Bounds on ground-state correlations in the spinless t–V model on a chain with 7-rings and five sites per cell at n = 1/2

Spinless fermions move on an infinite one-dimensional lattice with sites A, B, C, D and E in each cell. Each cell's bonds, with the far end's cell offset in brackets, are of four types:
  α: A–B, C–E
  β: A–C
  γ: C–D, A–D(1)
  δ: E–B(1)
Coordination numbers are 3 for A and C, and 2 for B, D and E.

  H = Σ_bonds [−t T_ij + V q_i q_j],

with T_ij = c†_i c_j + h.c. and q_i = n_i − ½. Here t = 1 and V = −1. There are n = 1/2 fermions per site, or 5/2 per cell, and e is the ground-state energy per site. What can be proved about ⟨q(C0) q(D0)⟩ and ⟨T(E0,B1)⟩ and about other local means, in any ground state averaged over the translations and point symmetries of H? Sites are named by position, so B1 is site B of cell 1.

Bounds and proved ranges are rounded outwards (lower ends down, upper ends up). Percentages and ratios come from the printed numbers.

The state's expectation values (moments) have the given density, and obey four more kinds of constraint. Minimizing and maximizing a mean over all symmetric moments that do so is a semidefinite program, whose dual certifies the range.

Positivity: ⟨O†O⟩ ≥ 0 for every O on one bond, and for all linear combinations of the following. Operators are taken from windows: those of radius 0 to 4, counted in bonds, around the sites A0 D1 hold 2, 5, 10, 15 and 19 sites. The largest supplies c_i. That of radius 2 supplies n_i; c†_i c_j; c_i c_j; q_i c_j. Here a pair i, j is a bond. Adjoints are included. Positivity is also imposed for all O on the sites A0 C0 D0 E0 B1 and A0 C0 E0 C1 D1. These involve 535 moments and give e ≥ −0.6160.

Energy: a ground state lies below every trial state. Uncorrelated sites, filled at random, have energy 0. A Hartree–Fock state with about equal densities on equivalent sites gives e ≤ −0.5825. Matrix-product states of bond dimension 16, 40 and 100 give e ≤ −0.5938, −0.5966 and −0.5970. So the moments' energy is held below −0.5970.

Stationarity: ⟨[H, O]⟩ = 0 for every number-conserving O. A search among O of low degree gave 30 independent equations with no new moments, raising the bound to −0.6158. Examples follow.
O = c†_i c_j − h.c., with i = B1, j = A1, gives after merging equivalent terms
  −2⟨q(A1)⟩ + 2⟨q(B1)⟩ + ⟨T(B1,C1)⟩ + ⟨T(B1,D2)⟩ − ⟨T(E0,A1)⟩ + ⟨q(C1) T(A1,B1)⟩ + ⟨q(D2) T(A1,B1)⟩ − ⟨q(E0) T(A1,B1)⟩ = 0.
From the best trial state's unrounded means these terms are about 0.011, 0.002, 0.023, −0.037, −0.013, −0.007, 0.016 and 0.005, which cancel to three decimals.
O = c†_i c_j − h.c., with i = D1, j = C1, gives after merging equivalent terms
  −2⟨q(A1)⟩ + 2⟨q(D1)⟩ + ⟨T(A1,D1)⟩ + ⟨T(D1,E1)⟩ − ⟨T(A0,C1)⟩ + ⟨q(A1) T(C1,D1)⟩ + ⟨q(E1) T(C1,D1)⟩ − ⟨q(A0) T(C1,D1)⟩ = 0.
From the best trial state's unrounded means these terms are about 0.011, 0.019, 0.011, −0.037, −0.020, −0.005, 0.011 and 0.010, which cancel to three decimals.

Stability: the state is a ground state of H − μN for some chemical potential μ, so ⟨O†[H − μN, O]⟩ ≥ 0. This is imposed for linear combinations of one-site operators from the window of radius 2. Since μ is unknown, they have to conserve N. For Hermitian O it is the sum rule ⟨[O, [H, O]]⟩ ≥ 0:
  O = q(C0) gives ⟨T(A0,C0)⟩ + ⟨T(C0,D0)⟩ + ⟨T(C0,E0)⟩ ≥ 0.

The table has the proved ranges as constraints are added, and then as some are weakened again.
constraints | ⟨q(C0) q(D0)⟩ | ⟨T(E0,B1)⟩ | seconds
single bonds and energy | −0.250 to 0.250 | −0.677 to 1.000 | <0.1
positivity and energy | −0.112 to 0.024 | 0.429 to 0.867 | 1
+ stationarity | −0.100 to 0.006 | 0.488 to 0.804 | 1
+ stability | −0.100 to 0.006 | 0.488 to 0.804 | 1
all four, with the mean-field ceiling −0.5825 | −0.112 to 0.035 | 0.380 to 0.838 | 1
no energy ceiling | −0.250 to 0.250 | −0.119 to 1.000 | 0.9
no energy ceiling and no stability | −0.250 to 0.250 | −1.000 to 1.000 | 0.8
For ⟨q(C0) q(D0)⟩, stationarity narrows the range by 22%. With no ceiling it is 4.7 times as wide. For ⟨T(E0,B1)⟩, stationarity narrows the range by 28%. With no ceiling it is 3.5 times as wide, and there stability cuts 44% of the range.

With all constraints, the proved ranges are these, beside uncertified values.
mean | bonds apart | proved range | best trial state | mean field
⟨q(A0)⟩ | 0 | −0.040 to 0.034 | −0.006 | −0.007
⟨q(D0)⟩ | 0 | −0.112 to 0.120 | 0.009 | 0.014
⟨q(B0)⟩ | 0 | −0.065 to 0.068 | 0.001 | 0.001
⟨T(E0,B1)⟩ | 1 | 0.488 to 0.804 | 0.664 | 0.682
⟨T(A0,B0)⟩ | 1 | 0.409 to 0.629 | 0.543 | 0.553
⟨T(A0,C0)⟩ | 1 | 0.292 to 0.533 | 0.430 | 0.441
⟨T(C0,D0)⟩ | 1 | 0.455 to 0.623 | 0.572 | 0.587
⟨T(A0,D0)⟩ | 2 | −0.153 to 0.174 | 0.011 | 0.010
⟨T(A0,C1)⟩ | 2 | −0.138 to 0.164 | 0.020 | 0.025
⟨T(A0,E0)⟩ | 2 | −0.130 to 0.155 | 0.023 | 0.030
⟨T(E0,A1)⟩ | 2 | −0.110 to 0.130 | 0.013 | 0.016
⟨q(C0) q(D0)⟩ | 1 | −0.100 to 0.006 | −0.060 | −0.086
⟨q(E0) q(B1)⟩ | 1 | −0.159 to −0.003 | −0.091 | −0.116
⟨q(A0) q(C0)⟩ | 1 | −0.070 to 0.036 | −0.024 | −0.049
⟨q(A0) q(B0)⟩ | 1 | −0.086 to 0.010 | −0.050 | −0.076
⟨q(A0) q(C1)⟩ | 2 | −0.073 to 0.040 | −0.014 | −0.0001

The ranges exclude none of the mean-field values. The energy itself is known to 3.1% of the 0.5970 gained over the uncorrelated sites: −0.6158 ≤ e ≤ −0.5970.